Density-matrix conditions for [5]dendralene in the Hubbard model

The molecule is C₁₀H₁₂, with the SMILES C=CC(=C)C(=C)C(=C)C=C. Its 10 carbons, numbered in that order, have one π orbital each, and the nine bonds are 1–2–3–4, 5–6, 7–8, 9–10, 3–5, 5–7 and 7–9. The Hamiltonian is H = −Σ tᵢⱼhᵢⱼ + U Σ nᵢ↑nᵢ↓, where hᵢⱼ = Σσ (c†ᵢσ cⱼσ + h.c.) hops along a bond. The hopping tᵢⱼ is 0.9 on 2–3, 3–5, 5–7 and 7–9, and 1.1 on the other bonds, with U = 8.

We bound E₀, the lowest energy of this finite lattice model with 10 π electrons and any spin, by minimizing ⟨H⟩ under conditions that every two-electron density matrix obeys. The dual solutions are verified in interval arithmetic.

Bounds are rounded outwards (lower ones down, upper ones up, after a tiny safety margin that can shift even round values). Gaps, gains and their percentages come from the printed numbers.

The Hückel levels are ±2.128, ±1.638, ±1.100, ±0.738 and ±0.569, so 10 free electrons close a shell below a gap of 1.138. The best determinant found, which breaks spin symmetry with |n↑ − n↓| up to 0.96, gives E₀ ≤ −2.284 and a Lanczos vector of spin 0 over 63,504 determinants gives E₀ ≤ −3.329, a correlation energy of 1.045.

Averaged over spin rotations and the symmetry (1↔10, 2↔9, 3↔7, 4↔8), the one- and two-electron density matrices have 1358 distinct entries, which fix ⟨H⟩ and are tied by ⟨Σnᵢ⟩ = 10 and ⟨c†c(Σnᵢ − 10)⟩ = 0. Condition D asks for ⟨A†A⟩ ≥ 0 for every combination A of products cc, which gives blocks of 55 singlet and 45 triplet pairs. Alone, it lets all 45 electron pairs take the ground state of two electrons with the one-body terms divided by 9. That energy is at least −0.4222 for a singlet and −0.4185 for a triplet, so E₀ ≥ 45×(−0.4222) = −18.9990. This puts 7.69 electrons in one orbital.

Q does the same for c†c†, and G for c†c less a constant, with 100 charge and 100 spin operators. T1 and T2 ask for ⟨A†A + AA†⟩ ≥ 0 with A made of ccc or of c†cc, in which three-electron terms cancel. Here their terms lie on at most two atoms or on one of the 11 connected triples. Symmetry splits the blocks further.

conditions | largest block | seconds | E₀ ≥ | gap/correlation energy
DQ | 31 | 2.2 | −6.918 | 343%
DG | 52 | 7.7 | −3.662 | 32%
DQG | 52 | 9.0 | −3.631 | 29%
DQG + T1 | 57 | 12 | −3.435 | 10%
DQG + T2 terms within a bond | 52 | 8.8 | −3.620 | 28%
DQG + T2 terms on any two atoms | 144 | 13 | −3.375 | 4.4%
DQG + T1 + T2 | 177 | 24 | −3.352 | 2.2%

The optima found violate the missing conditions by these lowest eigenvalues, for A with a unit vector of coefficients over distinct products of spin orbitals.

optimum | Q (singlet, triplet) | G (charge, spin) | T1 (spin ½, 3/2) | T2 (spin ½, 3/2)
D | −3.8, −3.8 | −15, −31 | −3.1, −2.4 | −18, −18
DQ | imposed | −1.1, −1.1 | −0.19, −0.12 | −1.1, −1.0
DG | −0.061, −0.013 | imposed | −0.055, −0.024 | −0.081, −0.077
DQG | imposed | imposed | −0.051, −0.020 | −0.078, −0.064
DQG + T1 | imposed | imposed | imposed | −0.085, −0.061

A most violated T2 operator at the DQG optimum has 6%, 91% and 3% of its weight on one, two and three atoms. Of the 0.279 that T1 and T2 gain together, T1 alone brings 70% and T2 within bonds 4%. Taking one block out of DQG lowers its unrounded bound by 0.268 for G's spin block, 0.109 for G's charge block, 0.028 for D's singlets and 0.028 for Q's singlets, and by under 0.001 for D's triplets or Q's triplets. Some of the uncertified optimal moments compare with the symmetry-averaged trial state's as follows.

moment | DQ | DQG | all five | trial state
⟨n₁↑n₁↓⟩ | 0.028 | 0.030 | 0.031 | 0.031
⟨n₂↑n₂↓⟩ | 0.028 | 0.039 | 0.039 | 0.038
⟨n₃↑n₃↓⟩ | 0.030 | 0.046 | 0.047 | 0.046
⟨n₄↑n₄↓⟩ | 0.030 | 0.028 | 0.030 | 0.031
⟨n₅↑n₅↓⟩ | 0.031 | 0.046 | 0.047 | 0.046
⟨h₁₂⟩ | 1.474 | 0.902 | 0.932 | 0.937
⟨h₂₃⟩ | 0.373 | 0.482 | 0.356 | 0.332
⟨h₃₄⟩ | 1.427 | 0.843 | 0.900 | 0.912
⟨h₃₅⟩ | 0.373 | 0.489 | 0.370 | 0.330
⟨h₅₆⟩ | 1.426 | 0.841 | 0.898 | 0.913
⟨S₁·S₂⟩ | −1.999 | −0.635 | −0.659 | −0.668
⟨S₂·S₃⟩ | −0.212 | −0.245 | −0.146 | −0.129
⟨S₃·S₄⟩ | −1.857 | −0.579 | −0.619 | −0.635
⟨S₃·S₅⟩ | −0.202 | −0.237 | −0.146 | −0.123
natural occupation 4 | 1.761 | 1.381 | 1.408 | 1.417
natural occupation 5 | 1.761 | 1.306 | 1.355 | 1.377
natural occupation 6 | 0.239 | 0.694 | 0.645 | 0.623
natural occupation 7 | 0.239 | 0.619 | 0.592 | 0.583

As U varies, the first three rungs give these lower bounds.

U | best determinant | trial spin | E₀ ≤ | DQ | DG | DQG | last gap/correlation energy
−4 | −24.347 | 0 | −25.740 | −180.001 | −25.982 | −25.923 | 13%
1 | −9.846 | 0 | −10.078 | −10.724 | −10.099 | −10.095 | 7.3%
2 | −7.360 | 0 | −8.257 | −9.757 | −8.336 | −8.317 | 6.7%
4 | −4.347 | 0 | −5.740 | −8.471 | −5.967 | −5.923 | 13%
8 | −2.284 | 0 | −3.329 | −6.918 | −3.662 | −3.631 | 29%
16 | −1.156 | 0 | −1.743 | −5.241 | −2.016 | −2.010 | 45%